Is Seidl's plan optimal for two electrons with a softened Coulomb repulsion?

On a continuous line, the unit cells from x = 0 to 13 have constant densities ρ = A 0.5, B 0.35, C 0.25, D 0.2, E 0.15, F 0.1, G 0.1, H 0.1, J 0.05, K 0.05, L 0.05, M 0.05, P 0.05. Pairs at distance d repel with w = 1/√(d² + 72.25). V is the least mean repulsion of any plan, a joint distribution of the 2 positions with density ρ.

Bounds on V are rounded outwards (lower ones down, upper ones up), and percentages come from the printed numbers. Numbers after “at least” are rounded down, and those after “within” up, as is the constant κ.

With ∫xρ = 7.35 and ∫x²ρ ≈ 49.07, the mean d² of a pair is at most 2(49.07 − 54.02/2) ≈ 44.1, which would need a fixed centre of mass. As w is falling and convex in d², V ≥ 0.092.

The running totals of ρ are 0.5, 0.85, 1.1, 1.3, 1.45, 1.55, 1.65, 1.75, 1.8, 1.85, 1.9, 1.95, 2. Seidl's plan puts particles where they reach t and t + 1, for t uniform in (0, 1), moving linearly through
t | positions | repulsion, at the unrounded positions
0 | 0, 2.6 | 0.113
0.1 | 0.2, 3 | 0.112
0.3 | 0.6, 4 | 0.109
0.45 | 0.9, 5 | 0.106
0.5 | 1, 5.5 | 0.104
0.55 | 1.14, 6 | 0.102
0.65 | 1.43, 7 | 0.098
0.75 | 1.71, 8 | 0.095
0.8 | 1.86, 9 | 0.090
0.85 | 2, 10 | 0.086
0.9 | 2.2, 11 | 0.082
0.95 | 2.4, 12 | 0.078
1 | 2.6, 13 | 0.074
Integrating over t gives V ≤ 0.10053354. The plan would be optimal if w were convex in d, but w is concave below d ≈ 6.01. The tangent at d = 10.82 stays under w down to 0, and using it on that stretch makes w convex and gives V ≥ 0.09639436. The two differ because neighbours come within 2.60.

A plan on cell centres becomes a continuous one, with the same distances, when all particles slide together across their cells. This one gives V ≤ 0.09958:
probability | cells | d | repulsion, rounded
0.05 | AE | 4 | 0.10645
0.1 | AF | 5 | 0.10140
0.1 | AG | 6 | 0.09611
0.1 | AH | 7 | 0.09082
0.05 | AJ | 8 | 0.08567
0.05 | AK | 9 | 0.08078
0.05 | AL | 10 | 0.07619
0.15 | BD | 2 | 0.11452
0.1 | BE | 3 | 0.11094
0.05 | BM | 10 | 0.07619
0.05 | BP | 11 | 0.07194
0.1 | CC | 0 | 0.11765
0.05 | CD | 1 | 0.11684

For a lower bound, take any plan and round each coordinate up or down at random, independently and without bias, to a mesh of spacing h. That adds a variance of h²/6 on average, so if w″ ≤ κ the repulsion rises by at most κh²/6 for each pair. Here w″ peaks at d² = 108.375, and κ = 0.00033 suffices. Whatever the plan, each cell's weight goes equally to its ends, giving node occupations m. So for any potential u on the nodes, the rounded plan costs at least the mesh bound, Σmu + min(repulsion − Σu), minimized over all their configurations. For h = 1, with an optimal u rounded:
x = 0, 1, 2, 3, 4, 5, 6, 7, 8, 9, 10, 11, 12, 13: m = 0.25, 0.425, 0.3, 0.225, 0.175, 0.125, 0.1, 0.1, 0.075, 0.05, 0.05, 0.05, 0.05, 0.025; u = 0.03573, 0.04087, 0.04445, 0.04526, 0.04294, 0.03845, 0.03326, 0.02796, 0.02281, 0.01767, 0.01278, 0.00819, 0.00393, 0
Rounded down, Σmu is 0.072102 and the minimum is 0.027123, with particles at 0 and 6.

Finer meshes, with upper bounds from sliding plans across cells of side h (the best of which stands for V in gap/V), give
h | nodes | mesh bound | κh²/6, rounded up | V ≥ | V ≤ | gap/V | time
1 | 14 | 0.09922 | 0.00006 | 0.09916 | 0.09958 | 0.42% | 0.01 s
1/2 | 27 | 0.099342 | 0.000014 | 0.099328 | 0.099427 | 0.10% | 0.01 s
1/4 | 53 | 0.0993690 | 0.0000035 | 0.0993655 | 0.0993901 | 0.025% | 0.01 s
1/8 | 105 | 0.0993762 | 0.0000009 | 0.0993753 | 0.0993818 | 0.0065% | 0.03 s
1/16 | 209 | 0.09937811 | 0.00000022 | 0.09937789 | 0.09937945 | 0.0016% | 0.08 s
1/32 | 417 | 0.09937857 | 0.00000006 | 0.09937851 | 0.09937892 | 0.00041% | 0.2 s

In the finest mesh plan, particles can coincide, and the centre of mass has variance 1.8, against 3.3 in Seidl's. A particle's mean distance to its nearest neighbour, by its cell, is (uncertified)
cell | A | B | C | D | E | F | G | H | J | K | L | M | P
Seidl's plan | 3.33 | 5.89 | 6.60 | 3.10 | 3.75 | 4.49 | 5.21 | 5.93 | 6.71 | 7.57 | 8.40 | 9.20 | 10.00
mesh plan | 6.52 | 5.03 | 0.53 | 1.64 | 3.38 | 5.13 | 6.36 | 7.09 | 7.88 | 8.70 | 9.52 | 10.33 | 11.14

The best of these bounds are 0.09937851 ≤ V ≤ 0.09937892, so Seidl's plan is too high by at least 1.1%. Changing the range in w = 1/√(d² + s), and taking the better of the mesh h = 1/16 and the bounds from Seidl's plan:
s | V ≥ | V ≤ | Seidl's plan | which is
6.25 | 0.192160 | 0.192174 | 0.192174 | within 0.0073%, but not proved optimal
25 | 0.14253 | 0.14254 | 0.14308 | too high by at least 0.37%
182.25 | 0.06811 | 0.06812 | 0.06886 | too high by at least 1.0%
650.25 | 0.0381456 | 0.0381458 | 0.0383364 | too high by at least 0.49%